Lowest level of a polyomino of 14 squares with hard, attractive and free walls

· · A · ·
· B C D ·
E F G H ·
I J K L M
· N · · ·

In the union of these 14 unit squares, a particle has the energy ∫|∇ψ|² + ∮αψ², so that ∂ψ/∂n + αψ = 0 on the boundary. Here α = 0 (free, or Neumann) along the bottom of I, the left of B and the top of M; α = −2 along the left of N, the right of DH and the top of D; and α = ∞ (hard, ψ = 0) on every other wall. Bound the lowest eigenvalue λ, in the continuum, and decide its sign. Also bound s = ∫ψ² over the walls with α = −2, for the normalized ground state.

Bounds are rounded outwards (lower ones down, upper ones up). Gaps and the bounds on s come from the printed numbers.

Along a straight run of squares, the energy per unit probability is at least the lowest level of an interval with the same length and end coefficients.

direction | runs | length | α at the ends | level ≥
along x | A | 1 | ∞, ∞ | 9.869
along x | BCD | 3 | −2, 0 | −4.001
along x | EFGH | 4 | −2, ∞ | −4.000
along x | IJKLM | 5 | ∞, ∞ | 0.394
along x | N | 1 | −2, ∞ | −3.668
along y | ACGK, BFJN | 4 | ∞, ∞ | 0.616
along y | DHL | 3 | −2, ∞ | −4.000
along y | EI | 2 | 0, ∞ | 0.616
along y | M | 1 | 0, ∞ | 2.467

No square's two runs are cheaper than D's, so slicing gives λ ≥ −8.001.

From above, try a piecewise bilinear ψ with these corner values:

 ·  ·  0  0  ·  ·
 ·  0  0  0 17  ·
 0  0  0  0  2  ·
 0  0  0  0  0  0
 0  0  0  0  0  0
 ·  0  0  ·  ·  ·

Summed over A to N, ∫|∇ψ|² = (0 + 0 + 0 + 1104 + 0 + 0 + 0 + 16 + 0 + 0 + 0 + 0 + 0 + 0)/6 = 560/3 and ∫ψ² = (0 + 0 + 0 + 1308 + 0 + 0 + 0 + 16 + 0 + 0 + 0 + 0 + 0 + 0)/36 = 331/9. The integral of ψ² is 620/3 where α = −2. So λ ≤ −2040/331 ≤ −6.163.

Hersch's method gives each shared edge its own number p, and adds p∫ψ² over that edge to the energy on one side and −p∫ψ² on the other, which changes nothing in total. Each square then separates into intervals with these Robin coefficients at their ends (α at walls), and λ is at least the lowest square's level. The table gives each interval's two coefficients and its ground state, with rounded constants and coordinates measured within the square, and adds up the exact levels, each rounded down.

square | x ends: ground state | y ends: ground state | level ≥
A | (∞, ∞): sin(πx) | (−4.2, ∞): sinh(4.20(1−y)) | 9.869 − 17.625 = −7.756
B | (0, −3.1): cosh(3.11x) | (−0.1, ∞): sin(1.50(1−y)) | −9.687 + 2.263 = −7.424
C | (3.1, −3.4): cosh(3.40x + 1.5) | (2.5, 4.2): sin(2.02(1−y) + 0.45) | −11.563 + 4.062 = −7.501
D | (3.4, −2): sinh(1.98x + 0.67) | (1.9, −2): cosh(2.00y + 1.8) | −3.921 − 4.008 = −7.929
E | (∞, −3.4): sinh(3.39x) | (0.8, ∞): sin(1.96(1−y)) | −11.508 + 3.836 = −7.672
F | (3.4, −3): sinh(3.00x + 1.4) | (2.9, 0.1): sin(1.25y + 0.41) | −8.995 + 1.550 = −7.445
G | (3, −1.3): sinh(1.20x + 0.43) | (1.3, −2.5): cosh(2.51y + 0.57) | −1.449 − 6.303 = −7.752
H | (1.3, −2): cosh(2.02x + 0.77) | (3.4, −1.9): sinh(1.87y + 0.62) | −4.062 − 3.513 = −7.575
I | (∞, −2.6): sinh(2.57x) | (0, −0.8): cosh(1.03y) | −6.604 − 1.066 = −7.670
J | (2.6, −0.4): sin(0.810x + 0.30) | (2.1, −2.9): cosh(2.90y + 0.91) | 0.656 − 8.427 = −7.771
K | (0.4, −2.6): cosh(2.62x + 0.15) | (∞, −1.3): sinh(0.978y) | −6.867 − 0.956 = −7.823
L | (2.6, 3.2): sin(1.95(1−x) + 0.55) | (∞, −3.4): sinh(3.39y) | 3.804 − 11.508 = −7.704
M | (−3.2, ∞): sinh(3.19(1−x)) | (∞, 0): sin(πy/2) | −10.171 + 2.467 = −7.704
N | (−2, ∞): sinh(1.92(1−x)) | (∞, −2.1): sinh(2.03y) | −3.668 − 4.116 = −7.784

Hence λ ≥ −7.929, set by D. Subdividing tightens this. Each row below uses the optimal p on its grid for the lower bound, and Rayleigh–Ritz with piecewise biquadratic functions for the upper one. The best trial state's kinetic energy is 8.53. Graded parts grow as 1:3:5:… from both ends.

parts per side | numbers p | functions | lower | upper | gap/kinetic energy | time
1 | 18 | 48 | −7.919 | −7.631 | 3.4% | 6 ms
2 equal | 92 | 210 | −7.901 | −7.786 | 1.3% | 20 ms
4 graded | 408 | 870 | −7.873 | −7.822 | 0.60% | 50 ms
8 graded | 1712 | 3534 | −7.856 | −7.833 | 0.27% | 0.1 s
16 graded | 7008 | 14238 | −7.8472 | −7.8379 | 0.11% | 0.6 s

The attraction pulls λ below zero, which the bilinear trial state is the first to prove.

If α = −2 is changed to β, the old ground state shows that the new level is at most −7.8379 + (β + 2)s.

β | lower | upper | hence
−3 | −17.958 | −17.953 | s ≤ 10.2
−2.2 | −9.562 | −9.550 | s ≤ 8.63
−1.8 | −6.292 | −6.276 | s ≥ 7.72
−1 | −1.590 | −1.564 | s ≥ 6.24

The best biquadratic trial state has s = 8.18, with 51.6% along the right of DH, 48.4% along the top of D and <0.1% along the left of N.